Testing six moments of three qubits

X, Y, Z are Pauli matrices. Does any state have these means?
  (a) ⟨X₁X₂⟩ = 0.3, ⟨Y₁Y₂⟩ = 0.5, ⟨Z₁Z₂⟩ = −0.7, ⟨Z₁Z₃⟩ = 0.8, ⟨Z₂X₃⟩ = −0.1, ⟨Z₂Z₃⟩ = −0.7
  (b) ⟨X₁X₂⟩ = 0.5, ⟨Y₁Y₂⟩ = 1, ⟨Z₁Z₂⟩ = −0.4, ⟨Z₁Z₃⟩ = 0.2, ⟨Z₂X₃⟩ = −0.1, ⟨Z₂Z₃⟩ = −0.4
  (c) ⟨X₁X₂⟩ = 0.7, ⟨Y₁Y₂⟩ = 0.8, ⟨Z₁Z₂⟩ = −0.8, ⟨Z₁Z₃⟩ = −0.8, ⟨Z₂X₃⟩ = 0, ⟨Z₂Z₃⟩ = 0.4
  (d) ⟨X₁X₂⟩ = −0.3, ⟨Y₁Y₂⟩ = 0.4, ⟨Z₁Z₂⟩ = 0.4, ⟨Z₁Z₃⟩ = −0.4, ⟨Z₂X₃⟩ = 0, ⟨Z₂Z₃⟩ = −1

(a) For A = x₁·Z₁X₂ + x₂·X₁Z₂ + x₃·iY₂ + x₄·X₁X₃ + x₅·X₂Z₃ with real x, every state has ⟨A†A⟩ = xᵀMx ≥ 0. Here Mᵢⱼ is the real part of ⟨Oᵢ†Oⱼ⟩, for the operators O in A:
  M₁₁ = 1; M₁₂ = ⟨Y₁Y₂⟩; M₁₃ = −⟨Z₁Z₂⟩; M₁₄ = 0; M₁₅ = ⟨Z₁Z₃⟩
  M₂₂ = 1; M₂₃ = ⟨X₁X₂⟩; M₂₄ = ⟨Z₂X₃⟩; M₂₅ = 0
  M₃₃ = 1; M₃₄ = 0; M₃₅ = −⟨Z₂Z₃⟩
  M₄₄ = 1; M₄₅ = 0
  M₅₅ = 1
With the given numbers, M = [[1, 0.5, 0.7, 0, 0.8], [0.5, 1, 0.3, −0.1, 0], [0.7, 0.3, 1, 0, 0.7], [0, −0.1, 0, 1, 0], [0.8, 0, 0.7, 0, 1]]. No principal 2 × 2 minor is negative. Completing squares,
  10xᵀMx = (1/10)(−x₂ + 10x₄)² + (1/10)(8x₁ + 7x₃ + 10x₅)² + (1/90)(18x₁ + 25x₂ + 7x₃)² + (19/1260)(14x₂ + 5x₃)² + (117/28)x₃².

No square has a negative coefficient, which proves nothing by itself. But the means are those of |↑↑↑⟩ − |↑↑↓⟩ + |↑↓↓⟩ + 4|↓↑↓⟩ + |↓↓↓⟩ (with Z = 1 on ↑), of squared norm 20.

(b) With the given numbers, M = [[1, 1, 0.4, 0, 0.2], [1, 1, 0.5, −0.1, 0], [0.4, 0.5, 1, 0, 0.4], [0, −0.1, 0, 1, 0], [0.2, 0, 0.4, 0, 1]]. Completing squares,
  10xᵀMx = (1/10)(−x₂ + 10x₄)² + (2/5)(x₁ + 2x₃ + 5x₅)² + (1/60)(24x₁ + 25x₂ + 8x₃)² + (1/66)(5x₂ + 22x₃)² − (197/220)x₂².

The squared forms are independent, so a negative coefficient makes xᵀMx negative for some x, and no state has these means. For example, A = 3Z₁X₂ − 3X₁Z₂ + iY₂ − X₂Z₃ demands 20 − 18⟨Y₁Y₂⟩ − 6⟨Z₁Z₂⟩ − 6⟨Z₁Z₃⟩ − 6⟨X₁X₂⟩ + 2⟨Z₂Z₃⟩ ≥ 0, but 20 − 18 − 6·(−0.4) − 6·0.2 − 6·0.5 + 2·(−0.4) = −0.6.

(c) With the given numbers, M = [[1, 0.8, 0.8, 0, −0.8], [0.8, 1, 0.7, 0, 0], [0.8, 0.7, 1, 0, −0.4], [0, 0, 0, 1, 0], [−0.8, 0, −0.4, 0, 1]]. Completing squares,
  10xᵀMx = 10x₄² + (2/5)(−4x₁ − 2x₃ + 5x₅)² + (2/45)(9x₁ + 20x₂ + 12x₃)² + (1/18)(−11x₂ + 6x₃)² − (29/2)x₂².

No state has these means: A = Z₁X₂ − X₁Z₂ + X₂Z₃ demands 3 − 2⟨Y₁Y₂⟩ + 2⟨Z₁Z₃⟩ ≥ 0, but 3 − 2·0.8 + 2·(−0.8) = −0.2.

(d) With the given numbers, M = [[1, 0.4, −0.4, 0, −0.4], [0.4, 1, −0.3, 0, 0], [−0.4, −0.3, 1, 0, 1], [0, 0, 0, 1, 0], [−0.4, 0, 1, 0, 1]]. Completing squares,
  10xᵀMx = 10x₄² + (2/5)(−2x₁ + 5x₃ + 5x₅)² + (2/105)(21x₁ + 10x₂)² + (1/3570)(170x₂ − 63x₃)² − (189/170)x₃².

No state has these means: A = X₁Z₂ + 2iY₂ − 2X₂Z₃ demands 9 + 4⟨X₁X₂⟩ + 8⟨Z₂Z₃⟩ ≥ 0, but 9 + 4·(−0.3) + 8·(−1) = −0.2.